Six quantum particles joined as a network of 8 bonds: bounds from springs

Six distinguishable particles of mass 1 move in the one-dimensional continuum at zero total momentum. They are bonded along 12, 13, 14, 15, 16, 23, 24, 34, and H = Σpᵢ²/2mᵢ + Σ_bonds v(r), with ħ = 1. Bound the ground-state energy E for v = ln r and v = r³.

Bounds are rounded outwards (lower ones down, upper ones up), and the constants in their formulas in the safe direction; error margins can move even an exact value by one in its last digit. Percentages come from the printed numbers.

If the kinetic energy is at least Σap², with each p conjugate to its bond, then E is at least the sum of the lowest levels e(a) of ap² + v. The naive split divides each particle's 1/2m equally among its bonds. Any springs kr²/2 on the bonds give a split that wastes nothing: if their ground state has ⟨r²⟩ = (1/2)D on a bond, then a = kD²/2 and p = Σₗ⟨rₗ·r⟩pₗ/⟨r²⟩ (optimized Hall–Post). In the tables D, a and e are rounded down in turn, and sums count each bond of a row. For k = 1 the normal modes' z = ω² solve (z − 1)²(z − 4)²(z − 6) = 0, and are 1, 1, 4, 4, 6, so Σω = ΣD ≈ 8.449.
bonds | naive a | D | a
12, 13, 14 | 1/10 + 1/6 = 4/15 | 0.956564 | 0.457507
15, 16 | 1/10 + 1/2 = 3/5 | 1.289897 | 0.831917
23, 24, 34 | 1/6 + 1/6 = 1/3 | 0.999999 | 0.499999

For v = ln r, scaling gives e(a) ≥ −0.529838 + (ln a)/2. The best springs obey k ∝ 1/D, solved by iteration (0.05 s) and rounded.
bond | naive e | e at k = 1 | tuned k | D | a | e
12 (×3) | −1.1908 | −0.92082 | 1 | 0.9734 | 0.4737 | −0.90343
15 (×2) | −0.7853 | −0.62185 | 0.59 | 1.6531 | 0.8061 | −0.63762
23 (×3) | −1.0792 | −0.87642 | 0.96 | 1.0153 | 0.4948 | −0.88164
Summing over bonds gives E ≥ −8.3806 (naive), −6.63542 (k = 1) and −6.63045 (tuned k). Parabolas α + 4.21 kr²/2 that touch v lie above it, so envelope theory gives Σα + (1/2)Σω ≤ −9.1609 + 3.8977 × √4.21, and E ≤ −1.1634. A Gaussian with variances sD has ⟨H⟩ ≤ 0.97441/s + 4 ln s − 4.5963, so E ≤ −6.2451 at s = 0.244. Write it as exp(−ρ²/4s). Any function of this hyperradius ρ sees at most −0.77953∇² + 8 ln ρ − 10.181 in 5 dimensions, the operator that reproduces those terms, so E ≤ −6.3658. A sum of 50 Gaussians reaches −6.4893 (12 s).
Thus −6.63045 ≤ E ≤ −6.4893. Relative to ⟨T⟩ = 4, the three splits fall short by 47%, 3.7% and 3.5%, and the envelope misses by 133%. Tuning the springs closes 3% of the gap left at k = 1.

For v = r³, scaling gives e(a) ≥ 1.02294 a^(3/5). The best springs obey k ∝ √D, solved by iteration (0.04 s) and rounded.
bond | naive e | e at k = 1 | tuned k | D | a | e
12 (×3) | 0.4628 | 0.639865 | 0.88 | 1.013325 | 0.451804 | 0.635067
15 (×2) | 0.7529 | 0.916005 | 1 | 1.294511 | 0.837879 | 0.919938
23 (×3) | 0.5291 | 0.674887 | 0.9 | 1.057032 | 0.502792 | 0.677147
Summing over bonds gives E ≥ 4.4815 (naive), 5.776266 (k = 1) and 5.776518 (tuned k). Parabolas α + 2.03 kr²/2 that touch v lie below it, so envelope theory gives Σα + (1/2)Σω ≥ −0.9654 + 4.0590 × √2.03, and E ≥ 4.8177. A Gaussian with variances sD has ⟨H⟩ ≤ 1.0148/s + 14.787 s^(3/2), so E ≤ 5.8086 at s = 0.291. Functions of its hyperradius see at most −0.81184∇² + 1.1583 ρ³ in 5 dimensions, so E ≤ 5.7948. A sum of 50 Gaussians reaches 5.7861 (2.8 s).
Thus 5.776518 ≤ E ≤ 5.7861. Relative to the best upper bound, the three splits fall short by 23%, 0.17% and 0.17%, and the envelope misses by 17%. Tuning the springs closes 3% of the gap left at k = 1.